Raising a lower bound a few operators at a time: 10 electrons in 7 orbitals of methanediol with its C–O3–H7 angle at 180°

Methanediol (CH₄O₂, SMILES OCO, with its heavy atoms numbered from the left), with its C–O3–H7 angle set to 180°. Bond lengths in Å: C–O3 1.39; O3–H7 0.97. We keep 10 electrons in 7 localized RHF/6-31G orbitals, and freeze the other 16. Filled in the mean field: 1 = σ(O3–H7), 2 = σ(C–O3), 3 = p(O1), 4 = p(O3), 5 = p′(O3). Empty: 6 = σ*(O3–H7), 7 = σ*(C–O3).

Let a_p and b_p remove an up and a down electron from orbital p, and E_pq = a_p†a_q + b_p†b_q. Then H = Σ h_pq E_pq + ½ Σ (pq|rs) (E_pq E_rs − δ_qr E_ps) is defined by these rounded integrals, with h_pq = h_qp and (pq|rs) = (qp|rs) = (rs|pq). Any others are set to zero. That can drop small repulsion integrals, apart from their mean field, which we add to h. With that and the rounding, this H is only a model of the active space. Energies are in millihartree.
h11 = −6077, h22 = −5586, h33 = −3117, h44 = −5452, h55 = −5468, h66 = −3997, h77 = −4133, h12 = −301, h13 = −9, h14 = −39, h16 = −811, h17 = 286, h23 = −36, h24 = −37, h25 = 5, h26 = 606, h27 = 850, h34 = 21, h35 = −6, h36 = 7, h37 = 162, h47 = −40, h67 = −210
(11|11) = 778, (11|22) = 600, (11|33) = 209, (11|44) = 690, (11|55) = 698, (11|66) = 657, (11|77) = 479, (22|22) = 714, (22|33) = 260, (22|44) = 616, (22|55) = 620, (22|66) = 493, (22|77) = 637, (33|33) = 754, (33|44) = 232, (33|55) = 224, (33|66) = 180, (33|77) = 320, (44|44) = 740, (44|55) = 673, (44|66) = 535, (44|77) = 524, (55|55) = 755, (55|66) = 541, (55|77) = 526, (66|66) = 695, (66|77) = 374, (77|77) = 674
(12|12) = 96, (14|14) = 121, (15|15) = 123, (16|16) = 122, (17|17) = 31, (24|24) = 41, (25|25) = 41, (26|26) = 72, (27|27) = 155, (37|37) = 17, (45|45) = 37, (46|46) = 24, (47|47) = 24, (56|56) = 25, (57|57) = 24, (67|67) = 18
(11|12) = −57, (11|16) = 134, (11|17) = −16, (11|23) = 17, (11|26) = −54, (11|27) = −158, (11|36) = 7, (11|37) = −27, (11|47) = 7, (11|67) = 56, (22|12) = 77, (22|13) = 4, (22|16) = 68, (22|17) = −53, (22|23) = 8, (22|26) = −100, (22|27) = −90, (22|37) = −37, (22|47) = 5, (22|67) = 54, (33|12) = 26, (33|13) = 9, (33|14) = 16, (33|15) = −5, (33|16) = 11, (33|23) = −4, (33|24) = 14, (33|25) = −4, (33|26) = −23, (33|27) = 38, (33|36) = −22, (33|37) = 69, (44|12) = 32, (44|13) = 4, (44|16) = 137, (44|17) = −56, (44|23) = 13, (44|26) = −86, (44|27) = −151, (44|37) = −29, (44|47) = 6, (44|67) = 54, (55|12) = 31, (55|13) = 4, (55|16) = 139, (55|17) = −57, (55|23) = 14, (55|26) = −87, (55|27) = −155, (55|37) = −30, (55|47) = 6, (55|67) = 55, (66|12) = −97, (66|13) = −7, (66|16) = 31, (66|17) = 7, (66|23) = 16, (66|26) = 23, (66|27) = −124, (66|36) = 13, (66|37) = −20, (66|47) = 5, (66|67) = 36, (77|12) = 94, (77|13) = 5, (77|16) = 67, (77|17) = −41, (77|26) = −101, (77|36) = −4, (77|37) = −35, (77|67) = 41
(12|13) = 6, (12|16) = 4, (12|17) = −42, (12|26) = −45, (12|36) = −5, (12|37) = −6, (12|67) = 5, (13|26) = −4, (14|24) = 35, (14|46) = 39, (14|47) = −31, (15|25) = 35, (15|56) = 40, (15|57) = −32, (16|17) = −7, (16|26) = −70, (16|27) = −42, (16|36) = −4, (16|37) = −5, (16|67) = 29, (17|26) = 19, (17|27) = 38, (17|37) = 4, (17|67) = −8, (23|27) = −15, (24|47) = −25, (25|57) = −26, (26|27) = 28, (26|36) = 6, (26|37) = 7, (26|67) = −27, (27|67) = −36, (37|67) = −4, (46|47) = −6, (56|57) = −6

E₀ is the lowest energy of this finite-basis H for 10 electrons with total spin 0. ⟨H⟩ is linear in the moments γ_pq = ⟨E_pq⟩ and Γ(pq|rs) = ⟨E_pq E_rs⟩ − δ_qr γ_ps, the spin-free one- and two-electron reduced density matrices (RDMs). As H is real, we can take the state to be real, with γ_pq = γ_qp and Γ(pq|rs) = Γ(rs|pq) = Γ(qp|sr). Minimizing ⟨H⟩ over all values of the moments that meet a chosen set of necessary conditions is a semidefinite program, and gives a lower bound (the variational 2-RDM method, or bootstrap).

Our operators are the excitations E_pq, the triplet excitations M_pq = √6 b_p†a_q, the singlet pairs S_pq = b_q a_p + b_p a_q, the triplet pairs T_pq = √6 a_q a_p, the hole pairs S† and T†, and c_p = √2 a_p and c†. The square roots only clear fractions. Averaging a state over all directions of its spin leaves γ and Γ unchanged, so we always do so, for trial states too. Then γ and Γ determine the averages of our operators' products. Normal ordering gives
⟨S_pq†S_rs⟩ = Γ(pr|qs) + Γ(ps|qr)
⟨T_pq†T_rs⟩ = Γ(pr|qs) − Γ(ps|qr)
For holes, add 2δ_pq w_rs + 2δ_rs w_pq − δ_ps w_rq − δ_rq w_ps to each Γ(pq|rs), where w = δ − γ.

The N-representability conditions that we impose are:
- Sum rules, two for the number of electrons and one for the total spin: Σ γ_pp = 10, Σ_r Γ(pq|rr) = 9γ_pq and Σ_r Γ(pr|rq) = −3γ_pq.
- Box bounds: 0 ≤ γ_pp ≤ 2, 0 ≤ Γ(pp|qq) ≤ 4, and any other γ is within ±1 and Γ within ±2.
- ⟨A†A⟩ ≥ 0 for each single operator A above.
- The square O†O has ⟨O†O⟩ ≥ 0 for every real combination O of the operators in a chosen basis, so that their moment matrix ⟨A†B⟩ is positive semidefinite. It has a block for each type of operator, and the constant 1 counts as type E. Complete blocks give the P (S, T), Q (S†, T†) and G (E, M) conditions.

This H is small enough to diagonalize, so we do that first. To make a trial state, we take the main kets of the exact lowest state, and optimize and round their amplitudes. This trial state, which we don't normalize, gives an upper bound. In its kets, pq creates the singlet pair a_p†b_q† + a_q†b_p†, and pp creates a_p†b_p†.
ψ = 500|11 22 33 44 55⟩ − 36|11 33 44 55 77⟩ − 24|22 33 44 55 66⟩ − 19|12 33 44 55 66⟩ − 18|11 33 44 55 66⟩ + 11|16 27 33 44 55⟩ − 7|11 22 33 44 66⟩ − 7|11 22 33 44 77⟩ − 7|11 22 33 55 66⟩ − 7|11 22 33 55 77⟩ + 6|12 33 44 55 77⟩ + 5|12 33 44 55 67⟩ + 4|11 22 33 44 67⟩ + 4|11 22 33 55 67⟩ − 3|11 22 44 55 77⟩ − 3|16 22 33 44 55⟩ − 3|22 33 44 55 77⟩ + 3|33 44 55 66 77⟩ − 2|11 22 33 47 55⟩ + 2|11 23 44 55 66⟩ − 2|11 26 37 44 55⟩ + 2|11 27 33 44 55⟩ + 2|17 22 33 44 55⟩ + 2|22 33 44 55 67⟩ − |11 33 44 55 67⟩ − |13 22 44 55 66⟩ + |16 22 37 44 55⟩
Its energy is U ≈ −29320.958, and its correlation energy, counted from its first ket, is 32. The orbitals hold 1.99, 1.98, 2.00, 2.00, 2.00, 0.02 and 0.01 electrons. By the gap we mean U minus the lower bound, and by a gain or loss a rise or fall of the lower bound. We also solve with complete blocks beforehand, and use that bound and E₀ to judge our progress and decide when to stop.

We start with these operators in the basis:
Complete blocks: E, M, S, T
The bound is then −29328.42.

At each step we look for single operators or small groups that would rule out the current minimizer, and shortlist them, mainly by cheap estimates that use ψ. We try each candidate by solving again, and keep the one that raises the bound most per operator. Those that we show or work through are picked afterwards: the winner, and a sample that favours large gains and violations. Choices are made before rounding, and ties or very near ties are broken arbitrarily. Gains, losses and computed bounds follow from the rounded gaps, so a very small gain or loss shows as zero. Moments, matrix entries, weights and other diagnostics are each rounded from unrounded values, so they can disagree in the last digits, or show as zero when small. Numbers are computed in floating point unless they are called proved. Proved bounds are rounded outwards, and the windows between them come from the printed numbers, as do percentages. By the minimizer we mean the optimal moments, taken near their analytic centre if they aren't unique.

The dual solution is a certificate: it writes ⟨H⟩ as the bound plus nonnegative terms, such as weighted squares. A term's slack is its value in ψ, so the slacks add up to the gap and show where the bound, or ψ, falls short. In a tight certificate, an operator's square can therefore have a large weight only if the operator nearly annihilates ψ. A certificate's split into squares isn't unique, so squares that we quote in different places can come from different splits. If a square averages to −v at the minimizer, forcing it up to zero should raise the bound by about kv²/2, where k is its stiffness. A new operator often gains more than that, since it allows other squares too. One extra solve gives the stiffness of every square: 1/k = gᵀ(∇²Φ)⁻¹g, where g is the gradient of that average with respect to the independent moments, and Φ = −μ Σ log det is the interior-point solver's barrier, summed over the blocks and scalar inequalities, at the central path's point with μ = gap/200.

Step 1. The gap is 7.46. We try 13 candidates, and show 7.
The off-diagonal moments that lower the minimizer's energy most, relative to ψ, are γ37 = −0.012 (0.000 in ψ; coefficient 324 in ⟨H⟩, counting every term with this moment), Γ(27|27) = −0.162 (−0.142 in ψ; coefficient 155 in ⟨H⟩), Γ(16|16) = −0.118 (−0.095 in ψ; coefficient 122 in ⟨H⟩) and Γ(33|37) = −0.014 (0.000 in ψ; coefficient 138 in ⟨H⟩).
add | lowest eigenvector of the enlarged matrix | eigenvalue −v | eigenvector's square in ψ | k | kv²/2 | gain
S11†, S16†, S44† | 0.8 S44† + 0.6 S11† + 0.3 S16† | −0.0087 | 0.0066 | 4800 | 0.18 | 0.20
S11†, S16†, S55† | 0.8 S55† + 0.5 S11† + 0.3 S16† | −0.011 | 0.0065 | 4800 | 0.29 | 0.23
S11†, S44†, S55†, S66† | 0.6 S11† + 0.6 S55† + 0.5 S44† + 0.07 S66† | −0.042 | 0.0059 | 1700 | 1.5 | 1.77
S11†, S55†, S66† | 0.7 S55† + 0.7 S11† + 0.07 S66† | −0.027 | 0.0035 | 2200 | 0.80 | 0.70
S33†, S37† | 0.7 S33† + 0.7 S37† | −0.0041 | 0.00017 | 19000 | 0.16 | 0.25
T16†, T17†, T27† | 0.7 T27† + 0.5 T16† + 0.5 T17† | −0.0050 | 0.0010 | 13000 | 0.16 | 0.24
T16†, T26† | 0.9 T16† − 0.3 T26† | −0.0039 | 0.0015 | 16000 | 0.12 | 0.15
We keep S11†, S44†, S55† and S66†. To see why S11† and S66† go together, note that S11†|22 33 44 55 66⟩ = S66†|11 22 33 44 55⟩. These kets have amplitudes −24 and 500 in ψ, so they cancel in S11† + 0.048 S66†. Its square averages to 0.00030 in ψ, against 0.0095 for S11† alone. The new certificate has S66† in the square of S11† + 0.5 S55† + 0.47 S44† + 0.08 S66†, with weight 71, and its cross terms with S66† supply 21 of the coefficient 122 of Γ(16|16) in ⟨H⟩.

Step 2. The gap is 5.69. We try 31 candidates, and show 8.
For A = S45†, B = S44† and C = S55†,
⟨A†A⟩ = 2 − γ44 − γ55 + Γ(44|55) + Γ(45|54) = 0
⟨A†B⟩ = −2γ45 + 2Γ(44|45) = −0.0003, ⟨B†B⟩ = 4 − 4γ44 + 2Γ(44|44) = 0.0047
⟨A†C⟩ = −2γ45 + 2Γ(45|55) = 0.0005, ⟨B†C⟩ = 2Γ(45|45) = 0.0044, ⟨C†C⟩ = 4 − 4γ55 + 2Γ(55|55) = 0.0042
So O = A + 0.7B − 0.7C has ⟨O†O⟩ = −0.0011, against 0 in ψ.
Adding S45† would give the enlarged matrix the lowest eigenvalue −0.00083, whose eigenvector's square has stiffness 1300, which suggests a gain of less than 0.01. It gains 0.00.
Other candidates:
add | eigenvector | −v | in ψ | k | kv²/2 | gain
S16†, S22†, S27† | 0.5 S16† + 0.5 S55† − 0.4 S27† + 0.4 S44† + … | −0.016 | 0.0074 | 3700 | 0.47 | 0.80
S16†, S27† | 0.6 S16† − 0.5 S27† + 0.4 S55† + 0.3 S44† + … | −0.012 | 0.0025 | 4900 | 0.35 | 0.68
S22†, S77† | 0.7 S22† + 0.5 S55† + 0.5 S44† + 0.2 S11† + … | −0.037 | 0.0037 | 1500 | 1.0 | 1.54
S23† | 0.6 S23† + 0.5 S11† + 0.5 S55† + 0.3 S44† + … | −0.0026 | 0.0019 | 3600 | 0.01 | 0.03
S37† | 0.7 S37† − 0.5 S55† − 0.3 S11† + 0.3 S44† + … | −0.00081 | 0.00041 | 4500 | <0.01 | 0.00
S77† | 0.6 S11† + 0.6 S55† + 0.6 S44† + 0.05 S77† + … | −0.0075 | 0.0045 | 12000 | 0.34 | 0.53
T17†, T27† | 0.8 T27† + 0.6 T17† | −0.0045 | 0.00061 | 14000 | 0.14 | 0.22
We keep S22† and S77†. Note that S22†|11 33 44 55 77⟩ = S77†|11 22 33 44 55⟩. These kets have amplitudes −36 and 500 in ψ, so they cancel in S22† + 0.072 S77†. Its square averages to 0.0053 in ψ, against 0.026 for S22† alone. The new certificate has S77† in the square of S22† + 0.52 S55† + 0.52 S44† + 0.1 S77† + …, with weight 59, and its cross terms with S77† supply 25 of the coefficient 155 of Γ(27|27) in ⟨H⟩.

Step 3. The gap is 4.15. We try 27 candidates.
Slack in each block or other part of the certificate, leaving out any that rounds to zero: single operators 0.16, E 1.71, M 1.68, S 0.26, S† 0.26, T 0.08.
Off the diagonal, the energy is lowered most by γ37 = −0.011 (0.000 in ψ; coefficient 324 in ⟨H⟩), Γ(33|37) = −0.012 (0.000 in ψ; coefficient 138 in ⟨H⟩), Γ(16|16) = −0.106 (−0.095 in ψ; coefficient 122 in ⟨H⟩) and Γ(27|27) = −0.150 (−0.142 in ψ; coefficient 155 in ⟨H⟩).
As a check, we then solve for each operator not yet in block S†, with these gains: S12† → 0.49; S13† → 0.05; S14† → 0.00; S15† → 0.00; S16† → 0.06; S17† → 0.11; S23† → 0.01; S24† → 0.00; S25† → 0.00; S26† → 0.02; S27† → 0.19; S33† → 0.50; S34† → 0.00; S35† → 0.00; S36† → 0.00; S37† → 0.01; S45† → 0.00; S46† → 0.00; S47† → 0.00; S56† → 0.00; S57† → 0.00; S67† → 0.21.
The best of these is also the best of our candidates. We keep S33†, which puts a singlet pair into p(O1). Since S33† puts an electron into the nearly full p(O1), it nearly annihilates ψ, and its square averages to only 0.0001 there. The new certificate has S33† in the square of S33† + 0.04 S22† + 0.017 S77† + …, with weight 197, and its cross terms with S33† supply 14 of the coefficient 17 of Γ(37|37) in ⟨H⟩.

Step 4. The gap is 3.65. We try 26 candidates, and show 7.
The minimizer has γ77 = 0.018 (0.014 in ψ). For A = T27† and B = T17†,
⟨A†A⟩ = 6 − 3γ22 − 3γ77 + Γ(22|77) − Γ(27|72) = 0.0154
⟨A†B⟩ = −3γ12 + Γ(12|77) − Γ(17|72) = −0.0221, ⟨B†B⟩ = 6 − 3γ11 − 3γ77 + Γ(11|77) − Γ(17|71) = 0.022
So O = A + 0.9B has ⟨O†O⟩ = −0.0066, against 0.0011 in ψ.
Adding T17† and T27† would give eigenvalue −0.0037 and stiffness 19000, so we expect 0.13. They gain 0.20.
Other candidates:
add | eigenvector | −v | in ψ | k | kv²/2 | gain
S12† | 0.8 S12† + 0.4 S44† + 0.4 S55† + 0.2 S33† + … | −0.0074 | 0.0010 | 5000 | 0.14 | 0.36
S13† | 0.7 S13† + 0.5 S22† + 0.3 S44† + 0.3 S55† + … | −0.0054 | 0.0017 | 3600 | 0.05 | 0.08
S14† | 0.7 S14† + 0.6 S55† − 0.3 S44† + 0.2 S11† + … | −0.0011 | 0.00019 | 2900 | <0.01 | 0.00
S23† | 0.6 S11† + 0.6 S23† − 0.4 S22† + 0.4 S55† + … | −0.00087 | 0.00088 | 10000 | <0.01 | 0.02
S37† | 0.7 S37† + 0.7 S33† − 0.2 S55† − 0.1 S11† + … | −0.0027 | 0.00020 | 21000 | 0.08 | 0.13
T46†, T47† | 0.8 T47† − 0.6 T46† | −0.0044 | 0.00029 | 4400 | 0.04 | 0.04
We keep S12†, which puts a singlet pair into σ(O3–H7) and σ(C–O3). Note that S12†|12 33 44 55 66⟩ = −S66†|11 22 33 44 55⟩. These kets have amplitudes −19 and 500 in ψ, so they cancel in S12† − 0.038 S66†. Its square averages to 0.00066 in ψ, against 0.0063 for S12† alone. The new certificate has S12† in the square of S12† − 0.3 S11† + 0.2 S22† − 0.04 S66† + …, with weight 195, and its cross terms with S12† supply −33 of the coefficient −140 of Γ(16|26) in ⟨H⟩.

Step 5. The gap is 3.29. We try 25 candidates, and show 11.
(a) The minimizer has Γ(45|45) = 0.0022 (0.0010 in ψ; coefficient 37 in ⟨H⟩). For A = S44†, B = S55† and C = S24†,
⟨A†A⟩ = 4 − 4γ44 + 2Γ(44|44) = 0.00448
⟨A†B⟩ = 2Γ(45|45) = 0.00435, ⟨B†B⟩ = 4 − 4γ55 + 2Γ(55|55) = 0.00424
⟨A†C⟩ = −2γ24 + 2Γ(24|44) = −0.00002, ⟨B†C⟩ = 2Γ(25|45) = −0.00044, ⟨C†C⟩ = 2 − γ22 − γ44 + Γ(22|44) + Γ(24|42) = 0.0009
So O = A − B − 0.4C has ⟨O†O⟩ = −0.00017, against 0 in ψ.
Adding S24† would give eigenvalue −0.00018 and stiffness 12000, so we expect less than 0.01. It gains 0.01.
(b) The minimizer has Γ(15|65) = −0.0017 (−0.0002 in ψ; coefficient 80 in ⟨H⟩) and γ66 = 0.0189 (0.0156 in ψ). For A = S16†, B = S27† and C = S55†,
⟨A†A⟩ = 2 − γ11 − γ66 + Γ(11|66) + Γ(16|61) = 0.0018
⟨A†B⟩ = Γ(12|67) + Γ(17|62) = 0.0051, ⟨B†B⟩ = 2 − γ22 − γ77 + Γ(22|77) + Γ(27|72) = 0.006
⟨A†C⟩ = 2Γ(15|65) = −0.0033, ⟨B†C⟩ = 2Γ(25|75) = 0.0021, ⟨C†C⟩ = 4 − 4γ55 + 2Γ(55|55) = 0.004
So O = A − 0.7B + 0.6C has ⟨O†O⟩ = −0.0067, against 0.0032 in ψ.
Adding S16† and S27† would give eigenvalue −0.0068 and stiffness 8400, so we expect 0.19. They gain 0.32, and separately they gain 0.15 and 0.09.
(c) The minimizer has Γ(15|65) = −0.0017 (−0.0002 in ψ; coefficient 80 in ⟨H⟩) and γ66 = 0.0189 (0.0156 in ψ). For A = S16† and B = S55†,
⟨A†A⟩ = 2 − γ11 − γ66 + Γ(11|66) + Γ(16|61) = 0.0018
⟨A†B⟩ = 2Γ(15|65) = −0.00331, ⟨B†B⟩ = 4 − 4γ55 + 2Γ(55|55) = 0.0042
So O = A + 0.7B has ⟨O†O⟩ = −0.00078, against 0.0032 in ψ.
Adding S16† would give eigenvalue −0.0039 and stiffness 9800, so we expect 0.07. It gains 0.15.
Gains from other candidates: S23† → 0.07; S26† → 0.05; S27† → 0.09; S47† → 0.01; S67† → 0.15; T16† and T26† → 0.12; T17† and T27† → 0.11; T46† and T47† → 0.06.
We keep S16† and S27†. Since S27† puts an electron into the nearly full σ(C–O3), it nearly annihilates ψ, and its square averages to only 0.0078 there. The new certificate has S27† in the square of S16† − 0.54 S27† + 0.39 S11† + 0.22 S22† + …, with weight 67, and its cross terms with S27† supply −55 of the coefficient −84 of Γ(12|17) in ⟨H⟩.

Step 6. The gap is 2.971. We try 24 candidates, and show 6.
Terms with most slack, taking at most one from each block: the square of E12 + 0.96 E77 + 0.78 E22 − 2.12 + … with weight 134 has 0.5; the square of S11† + 0.68 S22† + 0.6 S55† + 0.54 S44† + … with weight 70 has 0.24.
Off the diagonal, the energy is lowered most by γ37 = −0.005 (0.000 in ψ; coefficient 324 in ⟨H⟩), γ26 = −0.0017 (−0.0007 in ψ; coefficient 1212 in ⟨H⟩) and Γ(16|16) = −0.103 (−0.095 in ψ; coefficient 122 in ⟨H⟩).
The minimizer has γ77 = 0.0165 (0.0137 in ψ) and γ67 = −0.0020 (−0.0008 in ψ; coefficient −420 in ⟨H⟩). For A = T57† and B = T56†,
⟨A†A⟩ = 6 − 3γ55 − 3γ77 + Γ(55|77) − Γ(57|75) = 0.001
⟨A†B⟩ = −3γ67 + Γ(55|67) − Γ(56|75) = 0.0054, ⟨B†B⟩ = 6 − 3γ55 − 3γ66 + Γ(55|66) − Γ(56|65) = 0.001
So O = A − 0.9B has ⟨O†O⟩ = −0.0079, against 0.00040 in ψ.
Adding T56† and T57† would give eigenvalue −0.0045 and stiffness 6300, so we expect 0.064. They gain 0.088.
Other candidates:
add | eigenvector | −v | in ψ | k | kv²/2 | gain
S17† | 0.6 S55† − 0.5 S17† + 0.5 S44† − 0.4 S16† + … | −0.0034 | 0.0025 | 13000 | 0.075 | 0.138
S35† | 0.7 S11† + 0.4 S44† + 0.4 S55† + 0.4 S35† + … | −0.00022 | 0.0016 | 5300 | <0.001 | 0.000
S37† | 0.7 S37† + 0.6 S33† − 0.2 S27† − 0.1 S11† + … | −0.0017 | 0.00017 | 31000 | 0.045 | 0.085
S67† | 0.7 S55† + 0.6 S44† − 0.3 S11† − 0.06 S67† + … | −0.0061 | 0.0037 | 9700 | 0.18 | 0.360
T46†, T47† | 0.7 T47† − 0.7 T46† | −0.0043 | 0.00026 | 6500 | 0.060 | 0.085
We keep S67†, which puts a singlet pair into σ*(O3–H7) and σ*(C–O3). The new certificate has S67† in the square of S55† + 0.99 S44† − 0.42 S22† − 0.06 S67† + …, with weight 53, and its cross terms with S67† supply all of the coefficient −12 of Γ(56|57) in ⟨H⟩.

Step 7. The gap is 2.611. We try 23 candidates, and show 8.
For A = S33†, B = S55†, C = S12† and D = S26†,
⟨A†A⟩ = 4 − 4γ33 + 2Γ(33|33) = 0.00062
⟨A†B⟩ = 2Γ(35|35) = 0.00113, ⟨B†B⟩ = 4 − 4γ55 + 2Γ(55|55) = 0.00487
⟨A†C⟩ = 2Γ(13|23) = 0.00056, ⟨B†C⟩ = 2Γ(15|25) = −0.00264, ⟨C†C⟩ = 2 − γ11 − γ22 + Γ(11|22) + Γ(12|21) = 0.0059
⟨A†D⟩ = 2Γ(23|63) = 0.00090, ⟨B†D⟩ = 2Γ(25|65) = −0.00169, ⟨C†D⟩ = −γ16 + Γ(12|26) + Γ(16|22) = −0.0002, ⟨D†D⟩ = 2 − γ22 − γ66 + Γ(22|66) + Γ(26|62) = 0.0108
So O = A − 0.4B − 0.3C − 0.2D has ⟨O†O⟩ = −0.00017, against 0.00076 in ψ.
Adding S26† would give eigenvalue −0.00063 and stiffness 9200, so we expect 0.002. It gains 0.012.
Other candidates:
add | eigenvector | −v | in ψ | k | kv²/2 | gain
S13† | 0.7 S13† + 0.6 S22† + 0.3 S55† + 0.3 S44† + … | −0.0028 | 0.00076 | 5000 | 0.020 | 0.047
S15† | 0.7 S15† + 0.5 S33† + 0.4 S11† + 0.3 S44† + … | −0.00056 | 0.00036 | 4100 | 0.001 | 0.001
S17† | 0.6 S55† − 0.6 S17† + 0.5 S44† − 0.2 S16† + … | −0.0055 | 0.0022 | 18000 | 0.27 | 0.298
S23† | 0.6 S23† − 0.5 S12† + 0.4 S11† − 0.3 S22† + … | −0.0010 | 0.00025 | 19000 | 0.010 | 0.050
S34† | 0.7 S34† − 0.7 S55† + 0.2 S22† − 0.1 S44† + … | −0.0017 | 0.00040 | 3200 | 0.005 | 0.003
S46† | 0.8 S33† − 0.4 S46† − 0.3 S16† − 0.3 S11† + … | −0.00024 | 0.00055 | 13000 | <0.001 | 0.002
T17†, T27† | 0.8 T27† + 0.6 T17† | −0.0014 | 0.00058 | 52000 | 0.051 | 0.072
We keep S17†, which puts a singlet pair into σ(O3–H7) and σ*(C–O3).

Step 8. The gap is 2.313. We try 21 candidates, and show 11.
Slack by part: single operators 0.02, E 1.07, M 0.56, S 0.11, S† 0.55.
(a) The minimizer has Γ(12|76) = −0.0011 (0.0010 in ψ; coefficient 10 in ⟨H⟩) and γ77 = 0.0159 (0.0137 in ψ). For A = S17†, B = S26† and C = S27†,
⟨A†A⟩ = 2 − γ11 − γ77 + Γ(11|77) + Γ(17|71) = 0.0093
⟨A†B⟩ = Γ(12|76) + Γ(16|72) = −0.0103, ⟨B†B⟩ = 2 − γ22 − γ66 + Γ(22|66) + Γ(26|62) = 0.0112
⟨A†C⟩ = −γ12 + Γ(12|77) + Γ(17|72) = −0.0058, ⟨B†C⟩ = −γ67 + Γ(22|67) + Γ(26|72) = 0.0024, ⟨C†C⟩ = 2 − γ22 − γ77 + Γ(22|77) + Γ(27|72) = 0.006
So O = A + 0.7B + 0.5C has ⟨O†O⟩ = −0.0023, against 0.0035 in ψ.
Adding S26† would give eigenvalue −0.0017 and stiffness 26000, so we expect 0.038. It gains 0.116.
(b) The minimizer has γ66 = 0.0181 (0.0156 in ψ) and γ77 = 0.0159 (0.0137 in ψ). For A = T36†, B = T37† and C = T27†,
⟨A†A⟩ = 6 − 3γ33 − 3γ66 + Γ(33|66) − Γ(36|63) = 0
⟨A†B⟩ = −3γ67 + Γ(33|67) − Γ(36|73) = 0.0026, ⟨B†B⟩ = 6 − 3γ33 − 3γ77 + Γ(33|77) − Γ(37|73) = 0
⟨A†C⟩ = Γ(23|76) − Γ(26|73) = −0.003, ⟨B†C⟩ = −3γ23 + Γ(23|77) − Γ(27|73) = 0.003, ⟨C†C⟩ = 6 − 3γ22 − 3γ77 + Γ(22|77) − Γ(27|72) = 0.01
So O = A − B + 0.3C has ⟨O†O⟩ = −0.0079, against 0.00057 in ψ.
Adding T27†, T36† and T37† would give eigenvalue −0.0036 and stiffness 13000, so we expect 0.084. They gain 0.143.
(c) The minimizer has Γ(33|37) = −0.006 (0.000 in ψ; coefficient 138 in ⟨H⟩). For A = S33† and B = S37†,
⟨A†A⟩ = 4 − 4γ33 + 2Γ(33|33) = 0.0006
⟨A†B⟩ = −2γ37 + 2Γ(33|37) = −0.0016, ⟨B†B⟩ = 2 − γ33 − γ77 + Γ(33|77) + Γ(37|73) = 0.0005
So O = A + B has ⟨O†O⟩ = −0.0021, against 0.00034 in ψ.
Adding S37† would give eigenvalue −0.0015 and stiffness 32000, so we expect 0.036. It gains 0.105.
Gains from other candidates: S13† → 0.040; S14† → 0.007; S24† → 0.004; S34† → 0.004; S45† → 0.003; S57† → 0.001; T36† and T37† → 0.083; T46† and T47† → 0.007.
We keep S26†, which puts a singlet pair into σ(C–O3) and σ*(O3–H7). The new certificate has S26† in the square of S17† + 0.63 S26† − 0.46 S22† + 0.43 S27† + …, with weight 73, and its cross terms with S26† supply −84 of the coefficient −200 of Γ(22|26) in ⟨H⟩.

Step 9. The gap is 2.197. We try 20 candidates, and show 10.
Terms with most slack: the square of E12 − 0.9 E66 − 0.67 E11 + 1.59 + … with weight 209 has 0.40; the square of S55† + 0.94 S44† + 0.8 S11† + 0.76 S22† + … with weight 55 has 0.25.
Off the diagonal, the energy is lowered most by γ37 = −0.005 (0.000 in ψ; coefficient 324 in ⟨H⟩), γ16 = −0.0102 (−0.0110 in ψ; coefficient −1622 in ⟨H⟩), Γ(16|16) = −0.103 (−0.095 in ψ; coefficient 122 in ⟨H⟩) and Γ(33|37) = −0.006 (0.000 in ψ; coefficient 138 in ⟨H⟩).
add | eigenvector | −v | in ψ | k | kv²/2 | gain
S13† | 0.7 S13† + 0.7 S22† + 0.3 S44† + 0.07 S55† + … | −0.0025 | 0.00045 | 5800 | 0.018 | 0.039
S15† | 0.7 S15† + 0.6 S44† + 0.3 S11† + 0.2 S33† + … | −0.0011 | 0.00031 | 2700 | 0.002 | 0.002
S23† | 0.6 S23† + 0.5 S11† − 0.4 S12† − 0.3 S22† + … | −0.0015 | 0.00026 | 17000 | 0.019 | 0.061
S24† | 0.6 S55† + 0.5 S24† − 0.4 S33† − 0.3 S44† + … | −0.00033 | 0.00029 | 9500 | 0.001 | 0.001
S37† | 0.7 S37† + 0.6 S33† − 0.3 S27† − 0.1 S17† + … | −0.0015 | 0.00012 | 43000 | 0.048 | 0.097
S45† | 0.7 S45† + 0.4 S33† + 0.4 S11† + 0.3 S12† + … | −0.0019 | 0.00034 | 1500 | 0.003 | 0.002
S47† | 0.6 S16† − 0.5 S11† + 0.4 S47† + 0.3 S33† + … | −0.00025 | 0.00095 | 28000 | 0.001 | 0.003
S56† | 0.7 S33† + 0.5 S56† + 0.3 S17† + 0.3 S16† + … | −0.00027 | 0.00051 | 12000 | <0.001 | 0.001
S57† | 0.6 S33† − 0.4 S57† − 0.4 S27† − 0.3 S17† + … | −0.00022 | 0.00089 | 23000 | 0.001 | 0.001
T16†, T26† | T16† − 0.2 T26† | −0.0014 | 0.00077 | 79000 | 0.077 | 0.076
We keep S37†, which puts a singlet pair into p(O1) and σ*(C–O3).

Step 10. The gap is 2.100. We try 38 candidates, and show 9.
(a) The minimizer has Γ(26|36) = −0.016 (−0.008 in ψ; coefficient 12 in ⟨H⟩) and Γ(16|16) = −0.103 (−0.095 in ψ; coefficient 122 in ⟨H⟩). For A = S23†, B = S11†, C = S12† and D = S66†,
⟨A†A⟩ = 2 − γ22 − γ33 + Γ(22|33) + Γ(23|32) = 0.0004
⟨A†B⟩ = 2Γ(12|13) = 0.0009, ⟨B†B⟩ = 4 − 4γ11 + 2Γ(11|11) = 0.0113
⟨A†C⟩ = −γ13 + Γ(12|23) + Γ(13|22) = −0.0002, ⟨B†C⟩ = −2γ12 + 2Γ(11|12) = −0.0069, ⟨C†C⟩ = 2 − γ11 − γ22 + Γ(11|22) + Γ(12|21) = 0.0057
⟨A†D⟩ = 2Γ(26|36) = −0.032, ⟨B†D⟩ = 2Γ(16|16) = −0.207, ⟨C†D⟩ = 2Γ(16|26) = 0.142, ⟨D†D⟩ = 4 − 4γ66 + 2Γ(66|66) = 3.96
So O = A + 0.7B − 0.7C + 0.07D has ⟨O†O⟩ = −0.0022, against 0.00023 in ψ.
Adding S23† would give eigenvalue −0.0012 and stiffness 16000, so we expect 0.012. It gains 0.049.
(b) The minimizer has γ66 = 0.0177 (0.0156 in ψ). For A = T16† and B = T26†,
⟨A†A⟩ = 6 − 3γ11 − 3γ66 + Γ(11|66) − Γ(16|61) = 0.0003
⟨A†B⟩ = −3γ12 + Γ(12|66) − Γ(16|62) = 0.0069, ⟨B†B⟩ = 6 − 3γ22 − 3γ66 + Γ(22|66) − Γ(26|62) = 0.029
So O = A − 0.2B has ⟨O†O⟩ = −0.0013, against 0.00073 in ψ.
Adding T16† and T26† would give eigenvalue −0.0013 and stiffness 84000, so we expect 0.071. They gain 0.069.
Gains from other candidates: S13† → 0.034; S24† → 0.001; S46† → 0.003; T15† and T35† → 0.003; T27† and T36† → 0.013; T35† and T45† → 0.003; T46† and T47† → 0.009.
We keep S23†, which puts a singlet pair into σ(C–O3) and p(O1).

Step 11. The gap is 2.051. We try 37 candidates, and show 5.
Gains from some candidates: S13† → 0.026; S34† → 0.005; T13† and T35† → 0.002; T16† and T26† → 0.080; T16† and T36† → 0.009.
A larger group can help where its members can't. So when progress is slow, we may also add many of a block's operators at once, and repeatedly drop those that the certificate needs least. Of the groups along the way that are small enough for one step (never over 14) and keep over 15% of the gain that the pruning starts with, we take the one that gains most per operator. Blocks that are hardly violated or lack fewer than four operators are left out. A dash means that the operators added gain too little to be worth pruning, or that pruning left no such group.
block | lowest eigenvalue if complete | missing operators | gain from all | group left by pruning | its gain | per operator
S† | −0.0020 | 13 | 0.141 | S13†, S14†, S15†, S24†, S25† | 0.076 | 0.015
T† | −0.0050 | 21 | 0.697 | T16†, T17†, T26†, T27† | 0.291 | 0.073
We keep T16†, T17†, T26† and T27†.

Step 12. The gap is 1.760. We try 27 candidates, and show 12.
(a) The minimizer has Γ(14|54) = −0.0007 (0.0000 in ψ; coefficient 0 in ⟨H⟩) and Γ(45|45) = 0.0021 (0.0010 in ψ; coefficient 37 in ⟨H⟩). For A = S15†, B = S44† and C = S55†,
⟨A†A⟩ = 2 − γ11 − γ55 + Γ(11|55) + Γ(15|51) = 0
⟨A†B⟩ = 2Γ(14|54) = −0.0014, ⟨B†B⟩ = 4 − 4γ44 + 2Γ(44|44) = 0.0040
⟨A†C⟩ = −2γ15 + 2Γ(15|55) = −0.0002, ⟨B†C⟩ = 2Γ(45|45) = 0.0041, ⟨C†C⟩ = 4 − 4γ55 + 2Γ(55|55) = 0.0042
So O = A + 0.7B − 0.6C has ⟨O†O⟩ = −0.0017, against 0.00002 in ψ.
Adding S15† would give eigenvalue −0.0017 and stiffness 3300, so we expect 0.005. It gains 0.004.
(b) For A = S45† and B = S33†,
⟨A†A⟩ = 2 − γ44 − γ55 + Γ(44|55) + Γ(45|54) = 0
⟨A†B⟩ = 2Γ(34|35) = −0.00036, ⟨B†B⟩ = 4 − 4γ33 + 2Γ(33|33) = 0.0006
So O = A + 0.5B has ⟨O†O⟩ = −0.00021, against 0.000035 in ψ.
Adding S45† would give eigenvalue −0.0010 and stiffness 2300, so we expect 0.001. It gains 0.001.
(c) The minimizer has γ77 = 0.0151 (0.0137 in ψ). For A = T27†, B = T17† and C = T67†,
⟨A†A⟩ = 6 − 3γ22 − 3γ77 + Γ(22|77) − Γ(27|72) = 0.01348
⟨A†B⟩ = −3γ12 + Γ(12|77) − Γ(17|72) = −0.01693, ⟨B†B⟩ = 6 − 3γ11 − 3γ77 + Γ(11|77) − Γ(17|71) = 0.02134
⟨A†C⟩ = −3γ26 + Γ(26|77) − Γ(27|76) = 0.016, ⟨B†C⟩ = −3γ16 + Γ(16|77) − Γ(17|76) = 0.043, ⟨C†C⟩ = 6 − 3γ66 − 3γ77 + Γ(66|77) − Γ(67|76) = 5.92
So O = A + 0.8B − 0.01C has ⟨O†O⟩ = −0.00037, against 0.0010 in ψ.
Adding T67† would give eigenvalue −0.00044 and stiffness 250000, so we expect 0.024. It gains 0.048.
Gains from other candidates: S14† → 0.006; S46† → 0.002; S56† → 0.002; S57† → 0.002; T14† → 0.002; T37† → 0.020; T45† → 0.001; T46† → 0.003; T46† and T47† → 0.008.
We keep T67†, which puts a triplet pair into σ*(O3–H7) and σ*(C–O3).

With 20 operators added, the bound is −29322.670 and the gap is 1.712. We stop here, because little is left to gain in this way.

To judge what completing one block would gain, we can add up kv²/2 over the negative eigenvectors that it would have at the last minimizer:
block | lowest eigenvalue | Σ kv²/2 | gain
S† | −0.0022 | 0.022 | 0.094
T† | −0.0036 | 0.035 | 0.358
Completing every block, which gives all of P, Q and G, would leave a gap of 1.304. Adding the T1 and T2 conditions as well, ⟨O†O + OO†⟩ ≥ 0 for every cubic O, would leave 0.183.

To see which of the first 11 choices still matter, we take each out of the final basis in turn:
operators | gain when added | loss if removed now
S11†, S44†, S55†, S66† | 1.77 | 3.92
S22†, S77† | 1.54 | 2.12
S33† | 0.50 | 0.384
S12† | 0.36 | 0.243
S16†, S27† | 0.32 | 0.576
S67† | 0.360 | 0.401
S17† | 0.298 | 0.313
S26† | 0.116 | 0.045
S37† | 0.097 | 0.113
S23† | 0.049 | 0.070
T16†, T17†, T26†, T27† | 0.291 | 0.339

A cheaper search takes the candidate with the highest score per operator at each step, without trying the others. Let −v be the lowest eigenvalue that the candidate's block would have at the minimizer, and s the average in ψ of that eigenvector's square. To offset the factors √6, we divide the violations in blocks M, T and T† by 3 before comparing them. From the same start, each score picks up to 13 operators, and stops sooner if it finds no candidate that fits. These are its picks, and the gap after each:
By the violation v: S11†, S44†, S55† and S66† → 5.69; S22† and S77† → 4.15; S33† → 3.65; S12† → 3.29; S67† → 3.14; S16† → 2.802; S27† → 2.611; S17† → 2.313; S45† → 2.310.
By the relative violation v/(v + s): S14† and S24† → 7.46; S34† → 7.46; S15† → 7.46; S25† → 7.45; S35† → 7.45; S45† → 7.45; S23† → 7.45; S33† → 7.45; S36† → 7.38; S37† → 7.00; S13† → 6.99; S44† → 6.98.
By their product v²/(v + s): S11†, S44†, S55† and S66† → 5.69; S22† and S77† → 4.15; S33† → 3.65; S12† → 3.29; S67† → 3.14; S16† → 2.802; S27† → 2.611; S17† → 2.313; S45† → 2.310.
By the estimate kv²/2, capped at gap × v/(v + s): S11†, S44†, S55† and S66† → 5.69; S22† and S77† → 4.15; S12† → 3.66; S67† → 3.48; S16† and S27† → 2.934; S17† → 2.619; S33† → 2.313; S37† → 2.208.
The search above left 2.197 after 13 operators.

The sum-of-squares certificate for the conditions that we chose, rounded to rational numbers and verified in exact arithmetic, proves E₀ ≥ −29322.670. These are some of its main squares:
weight | operator | slack
468 | E27 − 0.33 E11 − 0.33 E55 + 2.33 + … | 0.13
394 | E16 − 0.43 E26 + 0.18 E17 − 1.26 + … | 0.12
138 | M22 + 0.77 M77 + 0.74 M66 + 0.72 M33 + … | 0.05
129 | E26 + 0.66 E17 − 0.5 E12 + 0.36 E66 + … | 0.12
109 | S22† − 0.29 S23† + 0.15 S11† − 0.15 S17† + … | 0.03
85 | M16 + 0.24 M66 − 0.14 M26 + 0.13 M11 + … | 0.09

With the trial state, we have proved −29322.670 ≤ E₀ ≤ −29320.957, a window of 1.713, or 5.4% of ψ's correlation energy. Our earlier diagonalization gave E₀ ≈ −29321.139, so the lower bound is off by 1.531 and the upper by 0.182.